60 bosons on Haldane's sphere at 2l = 17 with V₀ repulsion

N = 60 bosons share the 18 orbitals of one Landau level on a sphere, a finite shell with l = 17/2. That is one flux quantum below the value 2l = (1/3) N − 2 of the Read–Rezayi ν = 3 state. With n_m the number of pairs of angular momentum 2l − m (m even), and Haldane's pseudopotentials V_m as coefficients,
H = n₀.
Bound the ground-state energy E.

Bounds are rounded outwards (lower ones down, upper ones up), and the certificate's constant down. Gaps come from the printed numbers.

The 9 numbers n_m ≥ 0 sum to 1770. Spread evenly over the pair states they give 362.28, the mean energy of all 4.9×10¹⁶ states. The occupations 6 0 0 0 20 0 0 0 0 0 0 22 0 0 0 0 12 0 of the L_z orbitals give E ≤ 219.76. An unrestricted condensate (0.2 s) gives E ≤ 226.31. Gaps to the best upper bound are given as shares of the 142.52 gained below that mean.

Minimizing ⟨H⟩ over mean n_m, under conditions that every state obeys, bounds E from below. The rank-k density multipole has the square G_k = 60 + 2 Σ R_k(m) n_m ≥ 0, where the 6j symbol in R_k(m) = 18(−1)^m{17/2 17/2 17−m; 17/2 17/2 k} makes it a polynomial in x = (17 − m)(18 − m)/161.5 − 1: R₁ = x, R₂ = (969 x² + 6 x − 323)/640.
The G_k with k ≤ 2 leave the bound at the trivial 0.
With G₁, …, G₃ alone, the minimum 87.16 has n₀ ≈ 87.16, n₂ ≈ 821.15, n₈ ≈ 264.93 and n₁₀ ≈ 596.75, where R₃ ≈ 0.511, −0.452, 0.454, 0.296 and G₁ = G₂ = G₃ = 0. Dually, with rounded multipliers, every V_m ≥ 0.0716 + 0.4111 R₁ + 0.4568 R₂ + 0.4568 R₃, and Σ R_k n_m ≥ −30, so E ≥ 1770·0.0716 − 30·1.3247 ≥ 86.99.
With G₁, …, G₄ alone, the minimum 164.89 has n₀ ≈ 164.896, n₂ ≈ 612.40, n₆ ≈ 229.40, n₈ ≈ 588.28 and n₁₆ ≈ 175.03, where R₄ ≈ 0.325, −0.325, 0.283, −0.175, 0.876 and G₁ = G₂ = G₃ = G₄ = 0. Dually, again with rounded multipliers, every V_m ≥ 0.1160 + 0.3602 R₁ + 0.4330 R₂ + 0.3713 R₃ + 0.1900 R₄, so E ≥ 1770·0.1160 − 30·1.3545 ≥ 164.68.
With G₁, …, G₅ alone, the minimum 180.33 has n₀ ≈ 180.339, n₂ ≈ 552.40, n₆ ≈ 532.69, n₈ ≈ 151.60, n₁₂ ≈ 280.86 and n₁₄ ≈ 72.11, where R₅ ≈ 0.184, 0.026, −0.274, −0.244, 0.404, −0.117 and G₁ = G₂ = G₃ = G₄ = G₅ = 0.
Each row gives the bound, and the multipole that its minimum violates most, both from unrounded n_m.
conditions | E ≥ | gap | worst multipole | time
G_k, k ≤ 2 | 0.00 | 154% | G₃ = −1580 | <1 ms
G_k, k ≤ 3 | 87.16 | 93% | G₄ = −1032 | <1 ms
G_k, k ≤ 4 | 164.89 | 38% | G₅ = −545 | <1 ms
G_k, k ≤ 5 | 180.33 | 28% | all ≥ 0 | <1 ms

A rounded certificate for the full linear program subtracts
0.1694 G₁ + 0.2153 G₂ + 0.1825 G₃ + 0.1009 G₄ + 0.0296 G₅
from H, leaving the constant −41.862000 and pair energies ≥ 0.125415. So E ≥ 1770·0.125415 − 41.862000 ≥ 180.12. The best trial state's excess of 39.64 over that sits, by unrounded values, in G₂ (27%), G₃ (23%), G₁ (17%), G₄ (15%), n₄ (11%) and G₅ (6%), with the other 1% in smaller terms. The unrounded certificate, which isn't printed, proves the stronger 180.33.

In all, 180.33 ≤ E ≤ 219.76, with the lower bound from the unrounded certificate.

The mean n_m at each optimum, and the structure factor from all the unrounded n_m (uncertified):
m | x | spread evenly | linear program | best trial
0 | 0.89 | 362.28 | 180.34 | 219.76
2 | 0.49 | 320.88 | 552.40 | 476.85
4 | 0.13 | 279.47 | 0 | 122.46
6 | −0.18 | 238.07 | 532.69 | 392.10
8 | −0.44 | 196.67 | 151.60 | 198.78
10 | −0.65 | 155.26 | 0 | 65.28
12 | −0.81 | 113.86 | 280.86 | 190.48
14 | −0.93 | 72.46 | 72.11 | 101.77
16 | −0.99 | 31.05 | 0 | 2.53
G_k/60 for k = 1, …, 12, linear program: 0, 0, 0, 0, 0, 1.35, 16.42, 7.52, 0.01, 2.06, 0.71, 6.19.
Best trial: 0.66, 0.82, 0.84, 1.00, 1.39, 2.92, 11.62, 5.30, 2.96, 2.63, 2.41, 4.92.

Adding ⟨H⟩ ≤ 219.76 and extremizing each quantity proves that every ground state has 311.84 ≤ ⟨n₂⟩ ≤ 601.02, ⟨G₇⟩ ≤ 999.17 and G₁ ≤ 232.7. As L(L + 1) = 80.75 G₁, its angular momentum is L ≤ 136, out of a possible 510.